26 free fermions in a floor plan of ten rectangles

· · · A B
C D E F G
H I J · ·

The lettered columns are 2, 1, 3, 3 and 2 wide, and the rows, from the top, 3, 1 and 1 high. Spinless fermions fill the lowest 26 levels λₙ of the continuum −∇² in their union, which has hard walls. Bound each level and the total energy. How evenly do they spread?

Bounds are rounded outwards (lower ones down, upper ones up). Gaps and percentages come from the printed bounds.

With area 32, the Li–Yau bound on the sum is 2π×26²/32 ≥ 132.7. Cutting the region into rectangles, and freeing each side that isn't entirely wall, lowers every level. A rectangle's levels are π² times the sum of (half-waves/length)² along x and y:

piece | size | hard on | levels/π²
ABFG | 5×4 | right, bottom, top | (1/10)² + (1/4)² = 29/400; (3/10)² + (1/4)² = 61/400; (1/10)² + (1/2)² = 13/50; (1/2)² + (1/4)² = 5/16; (3/10)² + (1/2)² = 17/50; (1/2)² + (1/2)² = 1/2; (7/10)² + (1/4)² = 221/400; (1/10)² + (3/4)² = 229/400; (3/10)² + (3/4)² = 261/400; (7/10)² + (1/2)² = 37/50; (1/2)² + (3/4)² = 13/16; (9/10)² + (1/4)² = 349/400; (1/10)² + 1 = 101/100; (7/10)² + (3/4)² = 421/400; (9/10)² + (1/2)² = 53/50; (3/10)² + 1 = 109/100; (1/2)² + 1 = 5/4; too high: (11/10)² + (1/4)² = 509/400
CDEHIJ | 6×2 | left, bottom, top | (1/12)² + (1/2)² = 37/144; (1/4)² + (1/2)² = 5/16; (5/12)² + (1/2)² = 61/144; (7/12)² + (1/2)² = 85/144; (3/4)² + (1/2)² = 13/16; (1/12)² + 1 = 145/144; (1/4)² + 1 = 17/16; (11/12)² + (1/2)² = 157/144; (5/12)² + 1 = 169/144; too high: (7/12)² + 1 = 193/144

Hard partitions raise every level:

piece | size | levels/π²
ABFG | 5×4 | (1/5)² + (1/4)² = 41/400; (2/5)² + (1/4)² = 89/400; (1/5)² + (1/2)² = 29/100; (2/5)² + (1/2)² = 41/100; (3/5)² + (1/4)² = 169/400; (1/5)² + (3/4)² = 241/400; (3/5)² + (1/2)² = 61/100; (4/5)² + (1/4)² = 281/400; (2/5)² + (3/4)² = 289/400; (4/5)² + (1/2)² = 89/100; (3/5)² + (3/4)² = 369/400; (1/5)² + 1 = 26/25; 1 + (1/4)² = 17/16; (2/5)² + 1 = 29/25; (4/5)² + (3/4)² = 481/400; 1 + (1/2)² = 5/4; (3/5)² + 1 = 34/25; too high: (6/5)² + (1/4)² = 601/400
CDEHIJ | 6×2 | (1/6)² + (1/2)² = 5/18; (1/3)² + (1/2)² = 13/36; (1/2)² + (1/2)² = 1/2; (2/3)² + (1/2)² = 25/36; (5/6)² + (1/2)² = 17/18; (1/6)² + 1 = 37/36; (1/3)² + 1 = 10/9; (1/2)² + 1 = 5/4; 1 + (1/2)² = 5/4; too high: (2/3)² + 1 = 13/9

Crouzeix–Raviart levels μₙ on triangles of diameter at most h give 1/λₙ ≤ 1/μₙ + (0.1893h)² (Liu). This proves λ₂₈ ≥ 14.3, which lets the Lehmann–Goerisch method turn 27 piecewise polynomial Ritz functions into lower bounds. Level by level, there are four lower bounds and two upper ones:

n | ≥ cut | ≥ enclosing 11×5 box | ≥ Liu | ≥ Lehmann | ≤ Ritz | ≤ partitioned
1 | 0.71 | 0.47 | 1.00 | 1.00952 | 1.00953 | 1.02
2 | 1.50 | 0.72 | 2.18 | 2.18645 | 2.18646 | 2.20
3 | 2.53 | 1.12 | 2.72 | 2.73245 | 2.73246 | 2.75
4 | 2.56 | 1.66 | 2.84 | 2.85496 | 2.85497 | 2.87
5 | 3.08 | 1.69 | 3.51 | 3.52523 | 3.52524 | 3.57
6 | 3.08 | 1.90 | 3.99 | 4.00885 | 4.00886 | 4.05
7 | 3.35 | 2.31 | 4.13 | 4.15071 | 4.15072 | 4.17
8 | 4.18 | 2.43 | 4.81 | 4.84511 | 4.84512 | 4.94
9 | 4.93 | 2.88 | 5.85 | 5.89136 | 5.89138 | 5.95
10 | 5.45 | 3.33 | 5.92 | 5.96530 | 5.96532 | 6.03
11 | 5.65 | 3.61 | 6.58 | 6.64145 | 6.64148 | 6.86
12 | 5.82 | 3.63 | 6.85 | 6.90962 | 6.90964 | 6.94
13 | 6.43 | 3.87 | 7.05 | 7.10027 | 7.10029 | 7.14
14 | 7.30 | 4.28 | 8.36 | 8.45097 | 8.45103 | 8.79
15 | 8.01 | 4.39 | 8.88 | 8.95524 | 8.95528 | 9.11
16 | 8.01 | 4.51 | 9.09 | 9.18153 | 9.18158 | 9.33
17 | 8.61 | 4.85 | 10.01 | 10.11771 | 10.11777 | 10.15
18 | 9.93 | 5.57 | 10.12 | 10.24109 | 10.24114 | 10.27
19 | 9.96 | 5.59 | 10.25 | 10.37464 | 10.37472 | 10.49
20 | 10.38 | 5.61 | 10.71 | 10.83552 | 10.83559 | 10.97
21 | 10.46 | 6.39 | 11.06 | 11.20127 | 11.20139 | 11.45
22 | 10.48 | 6.48 | 11.39 | 11.52127 | 11.52140 | 11.87
23 | 10.75 | 6.64 | 11.86 | 11.99528 | 11.99562 | 12.34
24 | 10.76 | 6.79 | 12.15 | 12.30068 | 12.30112 | 12.34
25 | 11.58 | 7.00 | 12.19 | 12.33497 | 12.33517 | 12.34
26 | 12.33 | 7.05 | 13.12 | 13.29023 | 13.29111 | 13.43

Below, bracketing sums the cut and partitioned columns, and the finer Liu row and the last row sum theirs. The other rows are separate runs. Rows with a polynomial degree use Lehmann–Goerisch and Ritz, on meshes that are plain or graded towards the re-entrant corners. Liu's totals are compared with the last upper bound.

method | size | total ≥ | total ≤ | gap/upper | time
bracketing | 2 and 2 pieces | 177 | 202 | 12% | –
Liu, h = 0.56 | 778 edges | 173.0 | – | 13% | 90 ms
Liu, h = 0.14 | 12904 edges | 196.6 | – | 1.0% | 2.4 s
degree 2 | 235 functions | no bound, as Ritz value 27 is 15.02 | 206.0 | – | 20 ms
degree 3 | 556 functions | 195.8 | 199.2 | 1.7% | 60 ms
degree 3, graded | 796 functions | 196.8 | 199.0 | 1.1% | 90 ms
degree 5, graded | 2966 functions | 198.6216 | 198.6244 | 0.0014% | 0.3 s

A uniform gas would have 0.813 particles per unit area. The trial determinant has these densities, uncertified and rounded one by one:

   ·    ·    · 0.89 0.85
0.70 0.80 0.81 0.79 0.70
0.70 0.82 0.74    ·    ·